The fourth heavy-hole miniband of a Ge/SiGe superlattice with ten layers in 23.3 nm

At zero in-plane momentum, a heavy hole's envelope u(z) has H = −(d/dz) p (d/dz) + V, with p = (38.1/m) meV nm² for a relative mass m. These model layers repeat without end:

layer | material | d (nm) | V (meV) | m
1 | Si0.3Ge0.7 | 2 | 210 | 0.22
2 | Ge | 3.5 | 0 | 0.2
3 | Si0.3Ge0.7 | 0.8 | 210 | 0.22
4 | Ge | 3.5 | 0 | 0.2
5 | Si0.3Ge0.7 | 2 | 210 | 0.22
6 | Ge | 3 | 0 | 0.2
7 | Si0.3Ge0.7 | 2 | 210 | 0.22
8 | Si0.15Ge0.85 | 2 | 100 | 0.21
9 | Si0.3Ge0.7 | 1 | 210 | 0.22
10 | Ge | 3.5 | 0 | 0.2

Enclose miniband 4 for all Bloch vectors, in meV.

All bounds are rounded outwards (lower ones down, upper ones up). Widths, gaps and percentages come from the printed bounds.

A free (Neumann) cut lets u jump, so it can only lower the levels. A hard (Dirichlet) one forces u = 0, and can only raise them. Neither leaves any dependence on the Bloch vector. Cutting all ten interfaces leaves boxes with levels V + p(jπ/d)², from j = 0 if free and j = 1 if hard. Here p ≈ 173.18, 190.5, 173.18, 190.5, 173.18, 190.5, 173.18, 181.43, 173.18, 190.5 and pπ²/d² ≈ 427.3, 153.5, 2671, 153.5, 427.3, 208.9, 427.3, 447.7, 1709, 153.5. Rounded outwards, the free levels start 0, 0, 0, 0, 100 and the hard ones 154, 154, 154, 209, 548.

Cutting through the middles of layers 1, 3, 5, 7 and 9 leaves five wells.

between layers | lowest free levels ≥ | lowest hard levels ≤
1 and 3 | 40.36, 177.37 | 84.43, 334.87
3 and 5 | 40.36, 177.37 | 84.43, 334.87
5 and 7 | 59.42, 209.53 | 88.36, 346.70
7 and 9 | 142.09 | 256.78
9 and 1 | 43.01, 178.34 | 81.41, 323.11

Sorted, these put miniband 4 in [59.42, 88.36] and miniband 5 above 142.09, which proves a gap between them.

Each level is certified by a count. A layer's solution with end values u and w gives ⟨H − E⟩ = a(u² + w²) − 2buw, where q = √(|E − V|/p), a = pq cot qd and b = pq/sin qd (hyperbolic if E < V). Adding these forms gives an exact Schur complement, a cyclic matrix in which neighbouring interfaces couple by −b (the last by +b if u is antiperiodic). So the levels below E number Σ ⌊qd/π⌋, over layers with E > V, plus that matrix's negative pivots (Wittrick–Williams).

By Floquet theory the bottom of miniband 4 is the fourth antiperiodic level. At E = 80.15, with p and q unrounded in the later columns:

layer | E − V | q | qd | a | b
1 | −129.85 | 0.8659 | 1.732 | 159.655 | 54.791
2 | 80.15 | 0.6486 | 2.270 | −103.961 | 161.482
3 | −129.85 | 0.8659 | 0.693 | 250.045 | 200.086
4 | 80.15 | 0.6486 | 2.270 | −103.961 | 161.482
5 | −129.85 | 0.8659 | 1.732 | 159.655 | 54.791
6 | 80.15 | 0.6486 | 1.946 | −48.657 | 132.801
7 | −129.85 | 0.8659 | 1.732 | 159.655 | 54.791
8 | −19.85 | 0.3308 | 0.662 | 103.577 | 84.421
9 | −129.85 | 0.8659 | 0.866 | 214.445 | 153.294
10 | 80.15 | 0.6486 | 2.270 | −103.961 | 161.482

From the interface before layer 1, the diagonal is 55.694, 55.694, 146.084, 146.084, 55.694, 110.998, 110.998, 263.232, 318.022, 110.484 and the corner entry 161.482. These rounded entries have pivots 55.7, 1.8, −14411, 149, −119, 136, −18.6, 425, 301, 1.6, of the same signs as the exact ones, so the count is 0 + 3 = 3 and the bottom is above 80.15.

The top of miniband 4 is the fourth periodic level. At E = 80.79:

layer | E − V | q | qd | a | b
1 | −129.21 | 0.8638 | 1.728 | 159.347 | 54.905
2 | 80.79 | 0.6512 | 2.279 | −106.307 | 163.376
3 | −129.21 | 0.8638 | 0.691 | 249.884 | 200.163
4 | 80.79 | 0.6512 | 2.279 | −106.307 | 163.376
5 | −129.21 | 0.8638 | 1.728 | 159.347 | 54.905
6 | 80.79 | 0.6512 | 1.954 | −49.965 | 133.742
7 | −129.21 | 0.8638 | 1.728 | 159.347 | 54.905
8 | −19.21 | 0.3254 | 0.651 | 103.173 | 84.614
9 | −129.21 | 0.8638 | 0.864 | 214.251 | 153.384
10 | 80.79 | 0.6512 | 2.279 | −106.307 | 163.376

From the interface before layer 1, the diagonal is 53.040, 53.040, 143.577, 143.577, 53.040, 109.382, 109.382, 262.520, 317.424, 107.944 and the corner entry −163.376. These rounded entries have pivots 53.0, −3.8, 7176, 138, −140, 131, −27.3, 373, 298, −1.4, of the same signs as the exact ones, so the count is 0 + 4 = 4 and the top is below 80.79.

Bisecting on the same count gives the levels for each choice of cut:

cut at | bottom ≥ | top ≤ | excess over the last row's width | time
every interface | 0 | 209 | 3.3×10⁴% | –
every barrier | 59.42 | 88.36 | 4545% | 0.3 s
middle of layer 1 only | 77.69 | 82.95 | 744% | 72 ms on average
middle of layer 2 only | 69.8 | 167.0 | 1.6×10⁴% | –
middle of layer 3 only | 72.50 | 81.98 | 1422% | –
middle of layer 4 only | 76.9 | 167.3 | 1.4×10⁴% | –
middle of layer 5 only | 73.86 | 81.23 | 1083% | –
middle of layer 6 only | 71.5 | 166.0 | 1.5×10⁴% | –
middle of layer 7 only | 78.94 | 84.43 | 781% | –
middle of layer 8 only | 80.149 | 80.783 | 1.8% | –
middle of layer 9 only | 80.01 | 82.53 | 304% | –
middle of layer 10 only | 70.1 | 160.0 | 1.4×10⁴% | –
no cut | 80.158 | 80.781 | – | 59 ms

The free cut in layer 3 loses about 7.7 at the bottom. Adding γu² just after it and subtracting γu² just before it changes nothing in the uncut crystal, but makes the bound 79.123 at γ = 980, 80.157 at γ = 2000 and 79.310 at γ = 3900 meV nm. These γ are chosen from the uncut crystal's edge state, as about half, once and twice its p(du/dz)/u ≈ 1965 there.

With no cut, the bottom is also at most 80.159 and the top at least 80.780, so the width lies in [0.621, 0.623]. Miniband 3 ends in [69.783, 69.784], so the gap below lies in [10.374, 10.376]. Miniband 5 starts in [167.547, 167.548], so the gap above lies in [86.766, 86.768].